When does a Dirac level dive? Critical couplings of the softened Coulomb field 1/(r⁴ + 256)^(1/4)

In the continuum in three dimensions (ħ = c = 1, unit mass), the radial Dirac equations are G′ + κG/r = (1 + E − V)F and F′ − κF/r = (1 − E + V)G. Here V = −ζf, with f = 1/(r⁴ + 256)^(1/4). For κ = −1, 1 and −2, bound the ζ at which the lowest level reaches the lower continuum, E = −1. Errors are relative to that ζ.

Bounds are rounded outwards (lower ones down, upper ones up). Errors come from the printed numbers.

At E = −1, eliminating F leaves the form ∫[(G′ + κG/r)²/(ζf) + (2 − ζf)G²] dr, which is positive until the level dives. Completing the square with any y(r) gives ζ ≥ inf L, where L = (2 + y′ − 2κy/r)/((1 + y²)f). Setting the form to zero for a trial G, with averages in G², gives ζ ≤ (1 + √(1 + PK))/P, with P = ⟨f⟩ and K = ⟨(G′/G + κ/r)²/f⟩. From a simple start, and with coefficients from convex optimization, each step adds the term that does best and can be rounded and proved in interval arithmetic, with near ties going to the shorter formula. A few of the others, picked by rank, are compared with it, using unrounded and uncertified optima. The tables give L at a few radii, the lower bound's error, and the time to round and prove it. Errors are measured from the middle of a validated node count's interval.

Take κ = −1.
1. With y = 0.2, L = (2 + 0.4/r)/(1.04f) ≥ 8.57, tightest at r ≈ 2.2.
2. Adding r/√(100 + r²) removes 72% of the error. That gain would be 93% as large with e^(−0.1r) and 37% with ln(1 + 5r). The constant drops out. With y = 1.1r/√(100 + r²), y′ + 2y/r = 2.2(150 + r²)/(100 + r²)^(3/2) and L ≥ 8.95, tightest at r ≈ 2.6.
3. Adding r/(25 + r²) removes 86% of the error. That gain would be 88% as large with r/√(25 + r²) and 3.3% with r/√(0.01 + r²). With y = 2.13r/√(100 + r²) − 3.04r/(25 + r²), y′ + 2y/r = 4.26(150 + r²)/(100 + r²)^(3/2) − 3.04(75 + r²)/(25 + r²)² and L ≥ 9.079, tightest at r ≈ 2.3 and 9.6.
4. Adding r/(100 + r²) removes 60% of the error. That gain would be 87% as large with r/√(25 + r²) and 2.9% with r/√(0.04 + r²). With y = 1.5r/√(100 + r²) − 3.84r/(25 + r²) + 9.46r/(100 + r²), y′ + 2y/r = 3(150 + r²)/(100 + r²)^(3/2) − 3.84(75 + r²)/(25 + r²)² + 9.46(300 + r²)/(100 + r²)² and L ≥ 9.092, tightest at r ≈ 0 and 2.8.
A node count gives 9.10061 < ζ < 9.10062.
step | L(0.5) | L(1.3) | L(2.2) | L(3.3) | L(5) | error | time
1 | 10.77 | 8.90 | 8.58 | 8.97 | 10.90 | 5.8% | 10 ms
2 | 9.29 | 9.14 | 8.97 | 9.06 | 9.98 | 1.7% | 40 ms
3 | 9.097 | 9.092 | 9.080 | 9.117 | 9.249 | 0.24% | 0.1 s
4 | 9.0951 | 9.1036 | 9.0972 | 9.0981 | 9.1354 | 0.095% | 0.2 s
G = r e^(−0.64r) has P ≈ 0.235657 and K = ⟨0.64²/f⟩ ≈ 1.75937, so ζ ≤ 9.30 (2.2%). G = r e^(−0.12r²) has P ≈ 0.238961 and K = ⟨(0.24r)²/f⟩ ≈ 1.59327, so ζ ≤ 9.1021 (0.016%).

Take κ = 1.
1. With y = −0.2, L = (2 + 0.4/r)/(1.04f) ≥ 8.57, tightest at r ≈ 2.2.
2. Adding ln(1 + 5r) removes 94% of the error. That gain would be 98% as large with 1/(2 + r). With y = −2.33 + 0.8185 ln(1 + 5r), y′ − 2y/r = 4.66/r + 0.8185(5/(1 + 5r) − 2 ln(1 + 5r)/r) and L ≥ 9.788, tightest at r ≈ 1.7 and 3.6.
3. Adding e^(−2r) removes 41% of the error. That gain would be 95% as large with r/√(0.25 + r²). With y = −2.3 + 0.804 ln(1 + 5r) − 1.1e^(−2r), y′ − 2y/r = 4.6/r + 4.02/(1 + 5r) − 1.608 ln(1 + 5r)/r + 2.2(1 + r)e^(−2r)/r and L ≥ 9.822, tightest at r ≈ 1.4 and 3.2.
A node count gives 9.87029 < ζ < 9.87030.
step | L(0.7) | L(1.7) | L(2.7) | L(3.7) | L(5) | error | time
1 | 9.89 | 8.67 | 8.66 | 9.30 | 10.90 | 13% | 10 ms
2 | 10.963 | 9.789 | 9.813 | 9.789 | 9.897 | 0.83% | 0.1 s
3 | 10.268 | 9.837 | 9.836 | 9.837 | 10.020 | 0.49% | 0.1 s
G = r² e^(−0.84r) has P ≈ 0.227372 and K = ⟨(3/r − 0.84)²/f⟩ ≈ 2.86091, so ζ ≤ 10.05 (1.8%). G = r² e^(−0.13r²) has P ≈ 0.230122 and K = ⟨(3/r − 0.26r)²/f⟩ ≈ 2.68892, so ζ ≤ 9.8744 (0.042%).

Take κ = −2.
1. With y = 0.3, L = (2 + 1.2/r)/(1.09f) ≥ 9.4, tightest at r ≈ 2.7.
2. Adding r/√(100 + r²) removes 72% of the error. That gain would be 94% as large with r e^(−r). The constant drops out. With y = 1.3r/√(100 + r²), y′ + 4y/r = 5.2(125 + r²)/(100 + r²)^(3/2) and L ≥ 9.82, tightest at r ≈ 3.1.
3. Adding r/(25 + r²) removes 82% of the error. That gain would be 89% as large with r/√(25 + r²). With y = 2.11r/√(100 + r²) − 2.72r/(25 + r²), y′ + 4y/r = 8.44(125 + r²)/(100 + r²)^(3/2) − 2.72(125 + 3r²)/(25 + r²)² and L ≥ 9.956, tightest at r ≈ 2.8 and 9.6.
A node count gives 9.98668 < ζ < 9.98669.
step | L(1) | L(1.9) | L(2.8) | L(3.8) | L(5) | error | time
1 | 11.75 | 9.78 | 9.40 | 9.86 | 11.20 | 5.9% | 10 ms
2 | 10.42 | 10.07 | 9.84 | 9.92 | 10.42 | 1.7% | 40 ms
3 | 10.029 | 9.986 | 9.956 | 10.004 | 10.093 | 0.31% | 0.1 s
G = r² e^(−0.85r) has P ≈ 0.228018 and K = ⟨0.85²/f⟩ ≈ 3.21802, so ζ ≤ 10.17 (1.8%). G = r² e^(−0.14r²) has P ≈ 0.232116 and K = ⟨(0.28r)²/f⟩ ≈ 3.18470, so ζ ≤ 9.9899 (0.032%).

The local and trial bounds alone prove that κ = −1 dives before κ = 1, and prove that κ = 1 dives before κ = −2.